Sturmian bounds for He₆H¹²⁺ as a hexagonal pyramid

Nuclei 1–6 (charge 2) are at height z = 0, 1.2 from the z axis, at azimuths 0°, 60°, …, 300°; nucleus 7 (charge 1) is at (0,0,1.2). They are held fixed. An electron in ℝ³, at distances r₁, …, r₇ from them, has H = −½Δ − 2/r₁ − … − 2/r₆ − 1/r₇ in atomic units. We enclose its ground energy E.

Bounds are rounded outwards (lower ones down, upper ones up), and the ratios Mv/v up for E's lower bound and down for its upper one. Gaps and percentages of −E come from the printed bounds.

The point group C₆v makes the sites within {1–6} equivalent. The table gives the distances Rᵢⱼ, the potential of the other charges Zⱼ, and ⟨H⟩ (rounded up) in each nucleus's own 1s orbital. Distances, overlaps and matrices are shown rounded, but used unrounded.
site | to 1 | to 2 | to 3 | to 4 | to 5 | to 6 | to 7 | Σ Zⱼ/Rᵢⱼ | 1s energy
1 | 0 | 1.2 | 2.08 | 2.4 | 2.08 | 1.2 | 1.70 | 6.68 | −8.58
7 | 1.70 | 1.70 | 1.70 | 1.70 | 1.70 | 1.70 | 0 | 7.07 | −6.93
Site 1 gives E ≤ −8.58, and merging all 13 units of charge gives E ≥ −84.5.

In the inner product of −½Δ + k²/2, k/rᵢ = Σₙ Pᵢₙ/n, where Pᵢₙ projects on the n² Sturmians of shell n about site i (hydrogen orbitals, all with exponent k). So H ≥ −k²/2 exactly when K = Σ ZᵢPᵢₙ/n is at most k (Birman–Schwinger). Past shell N, replacing 1/n by 1/(N+1) raises K and gives a lower bound on E, while replacing it by 0 gives an upper bound. As Σₙ Pᵢₙ = 1, either leaves a finite matrix.

For N = 1, K ≤ 6.5 + ½Σ ZᵢPᵢ₁, and that sum's nonzero eigenvalues are those of Mᵢⱼ = S(Rᵢⱼ)Zⱼ, with the overlap S(R) = (1+kR)e^(−kR). For a positive v, the top one lies between the least and greatest (Mv)ᵢ/vᵢ (Collatz–Wielandt). At k = 7.6, S(1.2) = 0.0011 and the rest are under 0.0005. With v = 1 the greatest ratio is 2.005. So K ≤ 6.5 + 2.005/2 ≤ 7.6, and E ≥ −28.88.
For the upper bound, K ≥ Σ ZᵢPᵢ₁. At k = 2.7, S(1.2) = 0.166, S(1.70) = 0.057, S(2.08) = 0.024 and S(2.4) = 0.011. With v = 1 on {1–6} alone the least ratio is 2.783. So K reaches 2.783 ≥ 2.7, and E ≤ −3.645.

More shells, with k tuned, give these bounds in interval arithmetic. Only functions invariant under C₆v are needed, as the ground state is positive.
N | functions | tail 13/(N+1) | lower | upper | gap/(−E) | time
1 | 2 | 13/2 | −28.2 | −3.8 | 248% | 10 ms
2 | 7 | 13/3 | −16.3 | −5.3 | 112% | 10 ms
3 | 16 | 13/4 | −12.0 | −7.1 | 50% | 10 ms
4 | 30 | 13/5 | −10.5 | −8.6 | 19% | 10 ms
6 | 77 | 13/7 | −9.97 | −9.63 | 3.5% | 20 ms
8 | 159 | 13/9 | −9.90 | −9.78 | 1.2% | 40 ms
12 | 463 | 1 | −9.865 | −9.830 | 0.36% | 0.2 s
16 | 1017 | 13/17 | −9.858 | −9.843 | 0.15% | 1.1 s
20 | 1894 | 13/21 | −9.8552 | −9.8477 | 0.076% | 4.0 s
From N = 12 to 20 the gap falls like N^−3.0. The upper bound passes site 1's −8.58 by N = 4. An uncertified Ritz calculation in 391 Gaussians gives −9.8522.

A cut only misprices the weight beyond it. Here, uncertified, are the N = 20 trial state's weights ⟨Pᵢₙ⟩ in percent, the Gaussians' ⟨1/rᵢ⟩ = −∂E/∂Zᵢ, and the same derivative of the N = 2 lower bound.
site | n=1 | 2 | 3 | 4 | 5 | 6 | n>6 | ⟨1/rᵢ⟩ | at N=2
1 | 9.5 | 14.2 | 20.1 | 22.2 | 16.5 | 9.3 | 8.2 | 0.897 | 2.47
7 | 1.6 | 8.3 | 24.3 | 35.0 | 20.8 | 4.5 | 5.5 | 0.725 | 1.84
So ⟨−½Δ⟩ ≈ −9.852 + 12×0.897 + 0.725 ≈ 1.6. Cutting only some sites from 12 shells to 2 drops the lower bound from −9.865 to −15.10 for {1–6} (53% of −E) and −10.09 for {7} (2.3%).

Multiplying every length by t, at N = 12, with the nuclear repulsion U ≥ 43.61/t:
t | E | gap/(−E) | E + U at least
0.25 | [−28.866, −28.855] | 0.038% | 145
0.5 | [−17.327, −17.311] | 0.092% | 69.8
0.75 | [−12.512, −12.488] | 0.19% | 45.6
1 | [−9.865, −9.830] | 0.36% | 33.7
1.25 | [−8.200, −8.147] | 0.65% | 26.6
1.5 | [−7.069, −6.989] | 1.1% | 22.0
2 | [−5.69, −5.50] | 3.5% | 16.1
E rises with t (Lieb–Simon), so each row's lower bound holds out to the next, starting from −84.5 at t = 0. That keeps E + U above He⁺'s −2 for all t ≤ 2.